Charge transfer with six strictly correlated electrons on 9 sites of a simple cubic lattice

A finite lattice model has six electrons, at most two per site. The sites are A (0,0,0), B (1,0,0), C (2,0,0), D (4,0,0), E (5,0,0), F (5,1,0), G (5,0,1), H (4,1,1), J (5,1,1). The Coulomb pair energy 60/r is rounded to w = 60, 42, 35, 30, 24, 20, 19, 18, 15, 15, 14, 12, 12, 12 at squared distances r² = 1, 2, 3, 4, 6, 9, 10, 11, 16, 17, 18, 25, 26, 27. A pair on one site has w = 90. For 0 ≤ x ≤ 1 the mean occupations are ρ = A 0.6, B 1.1, C 2 − x, D 0.6, E 0.4, F 0.4, G 0.4, H 0.5, J x. A plan is a mixture of configurations (lists of occupied sites) with these means, and V(x) is the least mean repulsion of any plan.

The pair energies are
   A  B  C  D  E  F  G  H  J
A 90 60 30 15 12 12 12 14 12
B    90 60 20 15 15 15 18 14
C       90 30 20 19 19 24 18
D          90 60 42 42 42 35
E             90 60 60 35 42
F                90 42 42 60
G                   90 42 60
H                      90 60
J                         90

Lower bounds. For a potential u on the sites, let c be the least of repulsion minus summed u over the 1554 configurations. Averaging over a plan gives V(x) ≥ c + Σ u_i ρ_i(x), a line of slope u_J − u_C. Each u below is optimal at the stated x, and a configuration that attains c is in brackets.
1. At x = 0, u = (20, 117, 137, 41, 8, 10, 10, 23, 0) has c = 532 − 462 = 70 (ABCCDF) and Σuρ = 462 − 137x, so V ≥ 532 − 137x.
2. At x = 1, u = (0, 69, 84, 49, 39, 49, 49, 51, 70) has c = 442 − 321 = 121 (ABCDFJ) and Σuρ = 353.6 − 14x, so V ≥ 474.6 − 14x.
3. Lines 1 and 2 cross at x ≈ 0.47, where u = (0, 70, 88, 30, 9, 7, 7, 17, 15) has c = 522 − 291 = 231 (ABCCDJ) and Σuρ = 288.7 − 73x, so V ≥ 519.7 − 73x.
4. Lines 1 and 3 cross at x ≈ 0.19, where u = (0, 72, 90, 25, 4, 0, 0, 11, 0) has c = 522 − 277 = 245 (ABCCDJ) and Σuρ = 281.3 − 90x, so V ≥ 526.3 − 90x.
5. Lines 2 and 3 cross at x ≈ 0.76, where u = (0, 70, 85, 49, 30, 29, 29, 39, 38) has c = 443 − 272 = 171 (ABCDEJ) and Σuρ = 331.1 − 47x, so V ≥ 502.1 − 47x.
6. Lines 1 and 4 cross at x ≈ 0.12, where u = (20, 92, 110, 40, 9, 10, 10, 21, 0) has c = 532 − 382 = 150 (ABCCDF) and Σuρ = 379.3 − 110x, so V ≥ 529.3 − 110x.
7. Lines 3 and 4 cross at x ≈ 0.39, where u = (0, 72, 92, 31, 12, 4, 4, 17, 6) has c = 512 − 285 = 227 (ABCCEH) and Σuρ = 298.3 − 86x, so V ≥ 525.3 − 86x.
8. Lines 3 and 5 cross at x ≈ 0.68, where u = (0, 70, 85, 27, 8, 7, 7, 17, 16) has c = 501 − 264 = 237 (ABCCEJ) and Σuρ = 280.5 − 69x, so V ≥ 517.5 − 69x.
9. Lines 2 and 5 cross at x ≈ 0.83, where u = (0, 69, 84, 49, 50, 49, 49, 40, 59) has c = 443 − 311 = 132 (ABCDEJ) and Σuρ = 352.5 − 25x, so V ≥ 484.5 − 25x.
10. Lines 4 and 7 cross at x = 0.25, where u = (0, 72, 92, 29, 8, 2, 2, 15, 4) has c = 522 − 289 = 233 (ABCCDJ) and Σuρ = 292.9 − 88x, so V ≥ 525.9 − 88x.
11. Lines 3 and 7 cross at x ≈ 0.43, where u = (0, 72, 91, 31, 10, 5, 5, 17, 10) has c = 522 − 295 = 227 (ABCCDJ) and Σuρ = 296.3 − 81x, so V ≥ 523.3 − 81x.
12. Lines 3 and 8 cross at x = 0.55, where u = (0, 70, 87, 29, 8, 7, 7, 17, 16) has c = 522 − 289 = 233 (ABCCDJ) and Σuρ = 285.7 − 71x, so V ≥ 518.7 − 71x.
13. Lines 3 and 11 cross at x = 0.45, where u = (0, 71, 90, 31, 10, 6, 6, 17, 12) has c = 522 − 294 = 228 (ABCCDJ) and Σuρ = 294 − 78x, so V ≥ 522 − 78x.

Upper bounds. At both ends, and wherever the highest line changes, a plan attains it:
x = 0: 0.3 ABCCEH + 0.2 ABCCDG + 0.2 BCCDFG + 0.1 ABCCDF + 0.1 BBCCEH + 0.1 BCCDFH costs 0.3·512 + 0.2·532 + 0.2·522 + 0.1·532 + 0.1·609 + 0.1·535 = 532.
Lines 1 and 6, x = 2.7/27 = 0.1: 0.4 ABCCEH + 0.3 BCCDFG + 0.1 ABCCDF + 0.1 ABCCDJ + 0.1 BBCDGH costs 0.4·512 + 0.3·522 + 0.1·532 + 0.1·522 + 0.1·515 = 518.3.
Lines 6 and 4, x = 3/20 = 0.15: 0.4 ABCCEH + 0.3 BCCDFG + 0.15 ABCCDJ + 0.05 ABCDGH + 0.05 BBCDFG + 0.05 BBCDFH costs 0.4·512 + 0.3·522 + 0.15·522 + 0.05·443 + 0.05·504 + 0.05·515 = 512.8.
Lines 4 and 10, x = 0.4/2 = 0.2: 0.3 ABCCEH + 0.3 BCCDFG + 0.1 ABCCDJ + 0.1 ABCCEJ + 0.1 ABCDGH + 0.1 BBCDFH costs 0.3·512 + 0.3·522 + 0.1·522 + 0.1·501 + 0.1·443 + 0.1·515 = 508.3.
Lines 10 and 7, x = 0.6/2 = 0.3: 0.3 ABCCEJ + 0.2 BCCDFG + 0.1 ABCCEH + 0.1 ABCDGH + 0.1 ACCDFH + 0.1 BBCDFH + 0.1 BBCDGH costs 0.3·501 + 0.2·522 + 0.1·512 + 0.1·443 + 0.1·463 + 0.1·515 + 0.1·515 = 499.5.
Lines 7 and 11, x = 2/5 = 0.4: 0.3 ABCCEJ + 0.2 ABCDGH + 0.1 ABCDFH + 0.1 BBCDFH + 0.1 BCCDEJ + 0.1 BCCDFG + 0.1 BCCFGH costs 0.3·501 + 0.2·443 + 0.1·443 + 0.1·515 + 0.1·532 + 0.1·522 + 0.1·508 = 490.9.
Lines 11 and 13, x = 1.3/3 = 13/30: 7/30 ABCCEJ + 1/6 ABCDFH + 1/6 ABCDGH + 1/6 BCCFGH + 0.1 BBCDEJ + 1/15 BCCDEJ + 1/15 BCCDFG + 1/30 ABCCDJ costs (7/30)·501 + (1/6)·443 + (1/6)·443 + (1/6)·508 + 0.1·513 + (1/15)·532 + (1/15)·522 + (1/30)·522 = 488.2.
Lines 13 and 3, x = 2.3/5 = 0.46: 0.18 ABCCEJ + 0.18 BBCDEJ + 0.18 BCCFGH + 0.14 ABCDFH + 0.14 ABCDGH + 0.08 ACCDFG + 0.06 ABCCDJ + 0.04 BCCEHJ costs 0.18·501 + 0.18·513 + 0.18·508 + 0.14·443 + 0.14·443 + 0.08·451 + 0.06·522 + 0.04·518 = 486.12.
Lines 3 and 12, x = 1/2 = 0.5: 0.3 BCCFGH + 0.2 ABCDEJ + 0.1 ABCCDJ + 0.1 ABCCEJ + 0.1 ABCDFH + 0.1 ABCDGH + 0.1 BBCDEJ costs 0.3·508 + 0.2·443 + 0.1·522 + 0.1·501 + 0.1·443 + 0.1·443 + 0.1·513 = 483.2.
Lines 12 and 8, x = 1.2/2 = 0.6: 0.2 ABCDFJ + 0.2 ABCDGH + 0.2 BCCFGH + 0.1 ABCCEJ + 0.1 ABCDEJ + 0.1 BBCDEJ + 0.1 BCCEHJ costs 0.2·442 + 0.2·443 + 0.2·508 + 0.1·501 + 0.1·443 + 0.1·513 + 0.1·518 = 476.1.
Lines 8 and 5, x = 15.4/22 = 0.7: 0.2 ABCDEJ + 0.2 ABCDFJ + 0.2 BCCFGH + 0.1 ABCDGH + 0.1 ABCDGJ + 0.1 BBCEHJ + 0.1 BCCEHJ costs 0.2·443 + 0.2·442 + 0.2·508 + 0.1·443 + 0.1·442 + 0.1·503 + 0.1·518 = 469.2.
Lines 5 and 9, x = 17.6/22 = 0.8: 0.2 ABCDFJ + 0.2 ABCDGJ + 0.2 BBCEHJ + 0.1 ABCDEJ + 0.1 ACCFGH + 0.1 BCCEHJ + 0.1 BCDFGH costs 0.2·442 + 0.2·442 + 0.2·503 + 0.1·443 + 0.1·438 + 0.1·518 + 0.1·472 = 464.5.
Lines 9 and 2, x = 9.9/11 = 0.9: 0.2 ABCDFJ + 0.2 ABCDGJ + 0.2 BBCEHJ + 0.1 ABCEHJ + 0.1 ACCEHJ + 0.1 BCDFGH + 0.1 BCDFGJ costs 0.2·442 + 0.2·442 + 0.2·503 + 0.1·434 + 0.1·449 + 0.1·472 + 0.1·491 = 462.
x = 1: 0.3 ABCEHJ + 0.2 BCDFGJ + 0.1 ABCDFJ + 0.1 ABCDGJ + 0.1 ABCDJJ + 0.1 BBCEHJ + 0.1 BCDFGH costs 0.3·434 + 0.2·491 + 0.1·442 + 0.1·442 + 0.1·463 + 0.1·503 + 0.1·472 = 460.6.
Mixing neighbouring plans attains it in between, so V is exact throughout. Its greatest sag below its end-to-end chord is 13.1, and relative to that the largest gap was 134% with 2 lines, 25% with 3, 17% with 4, 5.6% with 5 to 8, 1.2% with 9 or 10, 0.76% with 11 and 0.38% with 12.

At a kink two potentials are optimal, so their difference stops a combination of counts n from fluctuating:
x | slope | in every optimal plan
0.1 | −137 → −110 | n(E) − n(D) − 2n(H) − 25n(B) − 27n(C) = −80, and also n(BC) = 3
0.15 | −110 → −90 | 4n(J) + 3n(E) + 2n(FGH) + n(D) = 5
0.2 | −90 → −88 | 2n(AB) + n(CFG) = 6
0.3 | −88 → −86 | n(E) − n(ABC) = −3
0.4 | −86 → −81 | 4n(J) + n(FG) − n(C) − 2n(E) = 0
13/30 | −81 → −78 | 2n(J) + n(FG) − n(BC) = −1
0.46 | −78 → −73 | 4n(J) + 2n(FG) + n(AH) − n(C) = 3
0.5 | −73 → −71 | n(J) − n(CDE) = −2
0.6 | −71 → −69 | n(CD) = 2
0.7 | −69 → −47 | n(ABC) = 3
0.8 | −47 → −25 | n(J) − 19n(H) − 20n(AD) − 21n(BC) = −81, and also n(EFGJ) = 2
0.9 | −25 → −14 | n(HJ) − n(E) = 1
For any bias b between −137 and −110, V(x) − bx is least at x = 0.1.